The size of the ground state of a sum of two powers, from energies alone

In the continuum in three dimensions, H = −∇² + V(r) (ħ = 1, mass ½), with V(r) = r − 4/√r. Without its wavefunction, bound the ground state's kinetic energy ⟨T⟩, ⟨r²⟩, ⟨1/r⟩, the probability P of r < 1.2, and the polarizability α, defined by the second-order shift −½αF² under a potential Fz. Each gap is relative to the middle of its interval.

Bounds are rounded outwards (lower ones down, upper ones up), and the least transition energy Δ is rounded down. Gaps and other percentages come from the printed numbers.

Validated node counts give −1.542185 < E < −1.542184 for the ground state, and put the lowest p level above 0.39365. So every dipole transition costs at least Δ = 1.93583. The Thomas–Reiche–Kuhn sum Σ(Eₙ − E)|⟨n|z|0⟩|² = 1 then gives ⟨r²⟩ ≤ 3/Δ ≤ 1.5498 and ⟨T⟩ ≥ 3Δ/4 ≥ 1.4518 (Bertlmann–Martin).

For any f, the ground-state energy E(δ) of H + δf is concave in δ, with slope ⟨f⟩ at 0. So ⟨f⟩ lies between (E(δ) − E)/δ and (E − E(−δ))/δ, which need only lower bounds on E(±δ) and the upper bound on E. A numerical wavefunction was used to choose the size of δ, but any δ gives valid bounds.

For f = T, which changes the mass:
δ | E(δ) above | lower | E(−δ) above | upper | gap
0.1 | −1.3887 | 1.53 | −1.7119 | 1.70 | 11%
0.02 | −1.510293 | 1.594 | −1.574720 | 1.627 | 2.0%
0.004 | −1.535756 | 1.6070 | −1.548640 | 1.6140 | 0.43%

For f = r², H − δf is unbounded below, which gives no upper bound:
δ | E(δ) above | lower
0.1 | −1.40013 | 1.420
0.02 | −1.512701 | 1.474
0.004 | −1.536240 | 1.4860

For f = 1/r:
δ | E(δ) above | lower | E(−δ) above | upper | gap
0.2 | −1.29917 | 1.215 | −1.79572 | 1.268 | 4.3%
0.04 | −1.492756 | 1.235 | −1.592034 | 1.247 | 0.97%
0.008 | −1.532266 | 1.2397 | −1.552121 | 1.2422 | 0.20%

For P, f is 1 inside r = 1.2 and 0 outside:
δ | E(δ) above | lower | E(−δ) above | upper | gap
0.2 | −1.41924 | 0.614 | −1.66933 | 0.636 | 3.5%
0.04 | −1.517253 | 0.6232 | −1.567285 | 0.6276 | 0.70%
0.008 | −1.537185 | 0.6248 | −1.547191 | 0.6259 | 0.18%

From ⟨T⟩ ≤ 1.614, Heisenberg's inequality gives ⟨r²⟩ ≥ 2.25/⟨T⟩ ≥ 1.3940, and its Coulomb version gives ⟨1/r⟩ ≤ √⟨T⟩ ≤ 1.2705. The first is exact for a Gaussian and the second for an exponential. At the uncertified true values, ⟨T⟩ ≈ 1.6104, ⟨r²⟩ ≈ 1.4894 and ⟨1/r⟩ ≈ 1.2410, these two inequalities miss by 6.2% and 2.3%, while the sum rule misses ⟨r²⟩ by 4.1% and ⟨T⟩ by 9.8%.

Altogether 1.486 ≤ ⟨r²⟩ ≤ 1.5498. Since α = 2Σ|⟨n|z|0⟩|²/(Eₙ − E), Cauchy–Schwarz with the sum rule gives α ≥ ⟨r²⟩²/4.5 ≥ 0.490 (Kirkwood), and replacing each denominator by Δ gives α ≤ 2⟨r²⟩/(3Δ) ≤ 0.534.

The same steps for other parameters, each with its own small δ:
- V = r − 0.2/√r has Δ = 1.0586 and 0.7939 ≤ ⟨T⟩ ≤ 0.8104, so 2.776 ≤ ⟨r²⟩ ≤ 2.834, which miss the uncertified 2.8142 by 1.4% and 0.70%. Concavity gives ⟨r²⟩ ≥ 2.807, so 1.75 ≤ α ≤ 1.79.
- V = r − 1/√r has Δ = 1.2115 and 0.9086 ≤ ⟨T⟩ ≤ 0.9425, so 2.387 ≤ ⟨r²⟩ ≤ 2.477, which miss the uncertified 2.4450 by 2.4% and 1.3%. Concavity gives ⟨r²⟩ ≥ 2.439, so 1.32 ≤ α ≤ 1.37.
- V = r − 15/√r has Δ = 6.2206 and 4.665 ≤ ⟨T⟩ ≤ 5.805, so 0.3875 ≤ ⟨r²⟩ ≤ 0.4823, which miss the uncertified 0.43876 by 12% and 9.9%. Concavity gives ⟨r²⟩ ≥ 0.4365, so 0.0423 ≤ α ≤ 0.0517.